Torsional levels of 3-phenylpyridine

Let φ be the C–C–C–C(also bonded to H and N) dihedral angle of 3-phenylpyridine (SMILES c1ccc(-c2cccnc2)cc1). In cm⁻¹, on 2π-periodic functions,

H = −F d²/dφ² + V, F = 0.386, V = 392 + 38 cos 2φ + 395 cos 4φ + 77 cos 6φ + 17 cos 8φ.

V was fitted to MP2/def2-TZVP energies along a relaxed scan (rms error 5 cm⁻¹), and F to the inverse reduced moment of inertia; the rounded numbers define H. Let E₀ < E₁ < … be the levels whose states are even in φ and have period π. Bound the ground level E₀ and the spacings above it, and find what they prove about the shape of 3-phenylpyridine. All claims are about this model, not about experiment.

Bounds, including derived ones, the tabulated min U and any figure marked "at least" or "at most", are rounded outwards (lower ones down, upper ones up). Percentages come from the printed numbers.

Between 0° and 90°, V peaks at 0° (919.0) and 90° (689.0). The well at 41° has V = 0.666 and V″ = 6225.12, so its harmonic quantum is √(2·0.386·6225.12) = 69.324 and its harmonic ground level 35.328.

For any S(φ), Barta's inequality with exp S gives E₀ ≥ min U, where U = V − 0.386(S″ + S′²). A cosine series S makes U a polynomial in cos 2φ, whose minimum is checked by Sturm's theorem.

S = 2.81 cos 2φ − 5.25 cos 4φ gives U ≈ 300.79 + 87.89 cos 2φ + 368.67 cos 4φ + 31.44 cos 6φ + 102.11 cos 8φ, with the minima 32.06 at 39° and 32.04 at 53°.

S = 0.772 cos 2φ − 5.063 cos 4φ − 0.641 cos 6φ gives a U with the minima 33.986 at 37° and 33.992 at 46°.

S = 1.907 cos 2φ − 6.8425 cos 4φ − 0.27903 cos 6φ − 0.3981 cos 8φ gives a U with the minima 34.792 at 36°, 34.791 at 44° and 34.793 at 55°.

cosines in S | best min U found | distance to the upper bound 34.908185, relative to the zero-point energy 34.2 | time
1 | 0.6 | 100% | 70 ms
2 | 32.0 | 8.5% | 90 ms
3 | 33.98 | 2.7% | 100 ms
4 | 34.79 | 0.35% | 200 ms
6 | 34.897 | 0.033% | 300 ms
8 | 34.9070 | 0.0035% | 500 ms
12 | 34.908157 | 8.2×10⁻⁵% | 1.1 s

Excited levels need another argument. Keep cos mφ for even m ≤ M. Within the omitted waves H ≥ 0.386m², and only the first 4 of them couple back, so a finite matrix bounds every level from below. That floor passes E₁ only from m ≈ √(102.4/0.386) = 16.3. The upper ends are Ritz values, and the results after this table use M = 56. Rows that would repeat the one above are left out.

M | E₀ | E₁ | time
8 | [−71, 63] | [−52, 273] | 5 ms
16 | [−3, 39] | [27, 118] | 8 ms
24 | [34.59, 35.03] | [100.5, 102.9] | 9 ms
32 | [34.9075, 34.9088] | [102.362, 102.385] | 10 ms
40 | [34.908183, 34.908186] | [102.37402, 102.37416] | 20 ms
48 | [34.908184, 34.908185] | [102.374076, 102.374077] | 20 ms

In this table Barta's bound with 4 cosines is passed at M = 32. The lowest harmonic level, 35.328, is too high by at least 0.41.

With E₁ in [102.374076, 102.374077], the spacing E₁ − E₀ is 67.465 to 67.466. The same truncation works in the other sectors, where the bounds are subtracted before rounding. Among sin mφ with even m, the lowest level is at most 7×10⁻¹⁰ above E₀. Among cos mφ with odd m, the lowest level is at most 7×10⁻¹⁰ above E₀. Among sin mφ with odd m, the lowest level is at most 7×10⁻¹⁰ above E₀. E₀ is about 654.1 below the lowest peak, at 90°.

Gaps and ratios use the printed bounds unless stated. Intermediate decimals and uncertified values are each rounded from full precision.